A one-dimensional complex A₃B₂ with contact forces

The real line holds three bosons A of mass 4 and charge −1 and two bosons B of mass 1 and charge 1. H = Σpᵢ²/2mᵢ + Σgᵢⱼδ(xᵢ − xⱼ) over ten pairs (ħ = 1), with the charges' products g(AA) = 1, g(AB) = −1 and g(BB) = 1. Is A₃B₂ stable, and where is the bottom E of its spectrum?

Decimal bounds are rounded outwards (lower ones down, upper ones up). Percentages come from the printed bounds.

A pair of reduced mass μ has the cusp exp(−κ|x|), with κ = −μg: κ(AA) = −1 × 2 = −2, κ(AB) = 1 × 4/5 = 4/5 and κ(BB) = −1 × 1/2 = −1/2. So AB is bound at −½ × 4/5 × 1 = −2/5.

Hall–Post: the internal kinetic energy is the sum of the pairs' relative ones with weights (mᵢ + mⱼ)/14, and each weight divides that pair's energy. Dropping the AA and BB repulsion leaves E ≥ −6 × (2/5)/(5/14) = −168/25 = −6.7200.

Barta: E is at least the least Hψ/ψ of any positive ψ. The product ψ of the ten cusps cancels every δ, and decays in each gap at the rate a = Σκ of the pairs spanning it. With vᵢ = −∂ᵢ ln ψ/mᵢ, the six orderings up to reflection have
ordering | a | v | Hψ/ψ = −Σ½mv²
AAABB | −12/5, −4/5, 24/5, 19/10 | 3/5, −2/5, −7/5, 29/10, 19/10 | −18/25 − 8/25 − 98/25 − 841/200 − 361/200 = −1097/100
AABAB | −12/5, −4/5, −21/10, 19/10 | 3/5, −2/5, 13/10, −1, 19/10 | −18/25 − 8/25 − 169/200 − 2 − 361/200 = −569/100
AABBA | −12/5, −4/5, −21/10, −12/5 | 3/5, −2/5, 13/10, 3/10, −3/5 | −18/25 − 8/25 − 169/200 − 9/200 − 18/25 = −53/20
ABAAB | −12/5, −21/10, −21/10, 19/10 | 3/5, −3/10, 0, −1, 19/10 | −18/25 − 9/200 − 2 − 361/200 = −457/100
ABABA | −12/5, −21/10, −21/10, −12/5 | 3/5, −3/10, 0, 3/10, −3/5 | −18/25 − 9/200 − 9/200 − 18/25 = −153/100
BAAAB | 19/10, −21/10, −21/10, 19/10 | −19/10, 1, 0, −1, 19/10 | −361/200 − 2 − 2 − 361/200 = −761/100
The least value, in AAABB, proves E ≥ −1097/100 = −10.9700. The rate between A and A₂B₂ is −12/5, so ψ is not normalizable and is no trial state.

The v need not be a gradient. Squaring ∂ᵢ + mᵢvᵢ proves E ≥ −max Σ½mv² whenever the separation speeds of two neighbours, before and after their exchange, add up to at least −2g: −2 for AA, 2 for AB and −2 for BB. The optimum rounds to this, with v reversed and negated in mirror images.
ordering | v | Σ½mv²
AAABB | 0, 0, −0.59, 1.67, 0.67 | 2.3151
AABAB | 0, −0.72, 0.49, 0.23, 1.46 | 2.32845
AABBA | 0, −0.78, 0.83, −0.17, 0.6 | 2.2957
ABAAB | −0.52, −0.22, 0.57, −0.33, 1.32 | 2.3038
ABABA | −0.74, −0.39, 0, 0.39, 0.74 | 2.3425
BAAAB | −1.36, 0.34, 0, −0.34, 1.36 | 2.312
In ABAAB, for instance, AB has 0.3 + 1.7 = 2 with BAAAB, BA has 0.79 + 1.21 = 2 with AABAB, AA has 2 × (−0.9) = −1.8 and AB has 1.65 + 0.35 = 2 with ABABA. Hence E ≥ −2.3425.

For an upper bound, let the rate in a gap depend freely on the two groups that it separates: a = 0.79 for A–A₂B₂, 1.4 for B–A₃B, 2 for A₂–AB₂, 0.92 for AB–A₂B and 3.6 for B₂–A₃.
ordering | probability, rounded to sum to 1 | v | Σ½mv² | contacts Σga
AAABB | 0.0330 | −0.1975, −0.3025, −0.4, 2.2, 1.4 | 3.981 | 0.79 + 2 − 3.6 + 1.4 = 0.59
AABAB | 0.1292 | −0.1975, −0.3025, 1.08, −0.12, 1.4 | 1.853 | 0.79 − 2 − 0.92 − 1.4 = −3.53
AABBA | 0.2289 | −0.1975, −0.3025, 1.08, 0.13, 0.1975 | 0.9307 | 0.79 − 2 + 0.92 − 0.79 = −1.08
ABAAB | 0.2808 | −0.1975, −0.13, 0, −0.12, 1.4 | 1.095 | −0.79 − 0.92 + 0.92 − 1.4 = −2.19
ABABA | 0.2488 | −0.1975, −0.13, 0, 0.13, 0.1975 | 0.1729 | −0.79 − 0.92 − 0.92 − 0.79 = −3.42
BAAAB | 0.0793 | −1.4, 0.12, 0, −0.12, 1.4 | 2.018 | −1.4 + 0.92 + 0.92 − 1.4 = −0.96
The unrounded entries give E ≤ −1.1315, and sums of 3, 8 and 24 such functions, with identical particles told apart and then symmetrized, give −1.2980, −1.3723 and −1.4071 (5.4 s).

Against E ≤ −1.4071, relative gaps are 378% for Hall–Post, 680% for Barta and 64% for the unrounded v, whose bound is −2.3136 (10 ms). Dropping the AA repulsion lowers that to −3.078. Dropping the BB repulsion lowers that to −2.860.

The same bound on the fragments gives thresholds of at least −1.4596 for A + A₂B₂, at least −1.3830 for B + A₃B, at least −1.3236 for AB + A₂B, at least −0.6004 for A₂ + AB₂ and 0 for B₂ + A₃. The upper bound is not below the value for A + A₂B₂, so stability is left open.